Cluster expansion of a lattice gas on the chain: how to share the energy among clusters

The infinite chain has a site at every integer x, and R is the distance between two sites. Each site has an occupation n = 0 or 1, and H = Σ V nᵢnⱼ + Σ W nᵢnⱼnₖ + Σ Y nᵢnⱼnₖnₗ − Σ μ nᵢ, counting each pair once, with couplings labelled by symmetry class. W₁ acts on every image of the straight row 0, 1, 2 (1 per site). W₂ acts on every image of the straight row 0, 1, 3 (2 per site). W₃ acts on every image of the straight row −2, 0, 2 (1 per site). Y acts on every image of the straight row −1, 0, 1, 2 (1 per site).

class | R² | example | pairs per site
1 | 1 | 0 to 1 | 1
2 | 4 | 0 to 2 | 1
3 | 9 | 0 to 3 | 1

Bound the ground-state energy per site, E₀, for (V₁, V₂, V₃, W₁, W₂, W₃, Y, μ) = (5, 1, 1, −1, −1, 1, 1, 3), (3, 1, −1, 1, 1, −1, −1, 3) and (4, 4, 3, 2, 1, −1, −2, 5).

Lower bounds given as decimals are rounded down. Gaps come from the printed bounds.

With spatial averages θ = ⟨n⟩, P = ⟨nᵢnⱼ⟩, T = ⟨nᵢnⱼnₖ⟩ and U = ⟨nᵢnⱼnₖnₗ⟩, the energy per site is E = V₁P₁ + V₂P₂ + V₃P₃ + W₁T₁ + 2W₂T₂ + W₃T₃ + YU − μθ. If a cluster's energy ε averages to E over its symmetry images, then E₀ ≥ min ε. Equal shares divide each coefficient by the number of such terms in the cluster. Optimized shares, from a linear program, move weight between terms that are congruent under the lattice's symmetries. Consistent marginals also allow differences of congruent products that are not in H, which average to zero too. Every bound is checked exactly on all states. The clusters need not be nested, and a site's letter also stands for its value.

sites | cluster | terms in θ, P₁, P₂, P₃, T₁, T₂, T₃, U | states up to symmetry
5 | a at −1, b at 0, c at 1, d at 2, e at 3 | 5, 4, 3, 2, 3, 4, 1, 2 | 20
7 | a at −2, b at −1, c at 0, d at 1, e at 2, f at 3, g at 4 | 7, 6, 5, 4, 5, 8, 3, 4 | 72
9 | a at −3, b at −2, c at −1, d at 0, e at 1, f at 2, g at 3, k at 4, l at 5 | 9, 8, 7, 6, 7, 12, 5, 6 | 272
11 | a at −4, b at −3, c at −2, d at −1, e at 0, f at 1, g at 2, k at 3, l at 4, m at 5, o at 6 | 11, 10, 9, 8, 9, 16, 7, 8 | 1056

The 5-site cluster can be checked by hand. The table below lists its states up to symmetry, with their sums of the terms in θ, P₁, P₂, P₃, T₁, T₂, T₃, U, and their energies.
For (5, 1, 1, −1, −1, 1, 1, 3), equal shares for (θ, P₁, P₂, P₃, T₁, T₂, T₃, U) are (−3/5, 5/4, 1/3, 1/2, −1/3, −1/2, 1, 1/2), which gives ε₁ ≥ −6/5. Adding (11/60)(a + e) − (7/30)(b + d) + (1/10)c − (1/4)(ac + ce) + (1/2)bd, which averages to 0, gives ε₁′ ≥ −5/6.
For (3, 1, −1, 1, 1, −1, −1, 3), equal shares are (−3/5, 3/4, 1/3, −1/2, 1/3, 1/2, −1, −1/2), which gives ε₂ ≥ −32/15. Adding (31/60)(a + e) − (19/60)(b + d) − (2/5)c, which averages to 0, gives ε₂′ ≥ −3/2.
For (4, 4, 3, 2, 1, −1, −2, 5), equal shares are (−1, 1, 4/3, 3/2, 2/3, 1/2, −1, −1), which gives ε₃ ≥ −2. Adding (3/8)(a + e) − (1/4)(b + d) − (1/4)c − (1/4)(ab + de) + (1/4)(bc + cd), which averages to 0, gives ε₃′ ≥ −5/4.

abcde | sums of its terms | 60ε₁ | 12ε₁′ | 60ε₂ | 12ε₂′ | 6ε₃ | 24ε₃′
00000 | 0, 0, 0, 0, 0, 0, 0, 0 | 0 | 0 | 0 | 0 | 0 | 0
00001 | 1, 0, 0, 0, 0, 0, 0, 0 | −36 | −5 | −36 | −1 | −6 | −15
00010 | 1, 0, 0, 0, 0, 0, 0, 0 | −36 | −10 | −36 | −11 | −6 | −30
00011 | 2, 1, 0, 0, 0, 0, 0, 0 | 3 | 0 | −27 | −3 | −6 | −27
00100 | 1, 0, 0, 0, 0, 0, 0, 0 | −36 | −6 | −36 | −12 | −6 | −30
00101 | 2, 0, 1, 0, 0, 0, 0, 0 | −52 | −10 | −52 | −9 | −4 | −13
00110 | 2, 1, 0, 0, 0, 0, 0, 0 | 3 | −1 | −27 | −14 | −6 | −30
00111 | 3, 2, 1, 0, 1, 0, 0, 0 | 42 | 6 | 22 | 2 | 6 | 21
01001 | 2, 0, 0, 1, 0, 0, 0, 0 | −42 | −9 | −102 | −18 | −3 | −9
01010 | 2, 0, 1, 0, 0, 0, 0, 0 | −52 | −10 | −52 | −18 | −4 | −28
01011 | 3, 1, 1, 1, 0, 1, 0, 0 | −13 | 0 | −43 | −10 | 8 | 23
01101 | 3, 1, 1, 1, 0, 1, 0, 0 | −13 | −5 | −43 | −11 | 8 | 35
01110 | 3, 2, 1, 0, 1, 0, 0, 0 | 42 | 10 | 22 | −8 | 6 | 18
01111 | 4, 3, 2, 1, 2, 2, 0, 1 | 81 | 17 | 71 | 8 | 27 | 105
10001 | 2, 0, 0, 0, 0, 0, 0, 0 | −72 | −10 | −72 | −2 | −12 | −30
10011 | 3, 1, 0, 1, 0, 0, 0, 0 | −3 | 1 | −93 | −10 | −3 | −6
10101 | 3, 0, 2, 0, 0, 0, 1, 0 | −8 | −2 | −128 | −18 | −8 | −20
10111 | 4, 2, 2, 1, 1, 1, 1, 0 | 86 | 14 | −54 | −7 | 14 | 62
11011 | 4, 2, 1, 2, 0, 2, 0, 0 | 26 | 10 | −34 | −2 | 20 | 74
11111 | 5, 4, 3, 2, 3, 4, 1, 2 | 180 | 36 | 60 | 12 | 42 | 168

For (5, 1, 1, −1, −1, 1, 1, 3), take particles only where x ≡ 0, 2 mod 6 (6-site cell). Its moments (θ, P₁, P₂, P₃, T₁, T₂, T₃, U) are (1/3, 0, 1/6, 0, 0, 0, 0, 0), so E₀ ≤ −5/6. The table gives a lowest state of each cluster under equal shares, and its lower bounds. Gaps, in brackets, are relative to the ordering energy (a uniformly random configuration’s energy minus this one’s), 1/16 + 5/6 = 43/48. Consistent marginals gain nothing over optimized shares on these clusters.

sites | lowest state | equal | optimized
5 | 10001 | −6/5 (41%) | −5/6
7 | 1000101 | −38/35 (28%) | −5/6
9 | 101000101 | −22/21 (24%) | −5/6
11 | 10001000101 | −97/99 (16%) | −5/6

So E₀ = −5/6. On 5 sites equal shares pick 10001, which, averaged over the cluster's symmetries, gives ⟨b⟩ = 0 but ⟨a⟩ = 1, although these are congruent.

For (3, 1, −1, 1, 1, −1, −1, 3), take particles only where x ≡ 0 mod 2 (2-site cell). Its moments are (1/2, 0, 1/2, 0, 0, 0, 1/2, 0), so E₀ ≤ −3/2. Gaps, in brackets, are relative to the ordering energy, −9/16 + 3/2 = 15/16. Consistent marginals gain nothing over optimized shares on these clusters.

sites | lowest state | equal | optimized
5 | 10101 | −32/15 (68%) | −3/2
7 | 1001001 | −25/14 (30%) | −3/2
9 | 101010101 | −178/105 (21%) | −3/2
11 | 10101010101 | −1.653 (16%) | −3/2

So E₀ = −3/2.

For (4, 4, 3, 2, 1, −1, −2, 5), take particles only where x ≡ 0 mod 4 (4-site cell). Its moments are (1/4, 0, 0, 0, 0, 0, 0, 0), so E₀ ≤ −5/4. Gaps, in brackets, are relative to the ordering energy, 1/2 + 5/4 = 7/4. Consistent marginals gain nothing over optimized shares on these clusters.

sites | lowest state | equal | optimized
5 | 10001 | −2 (43%) | −5/4
7 | 1100011 | −32/21 (16%) | −5/4
9 | 100010001 | −5/3 (24%) | −5/4
11 | 10001100011 | −81/55 (13%) | −5/4

So E₀ = −5/4.

The linear programs for the two largest clusters took 0.2 s on 9 sites and 1 s on 11 sites.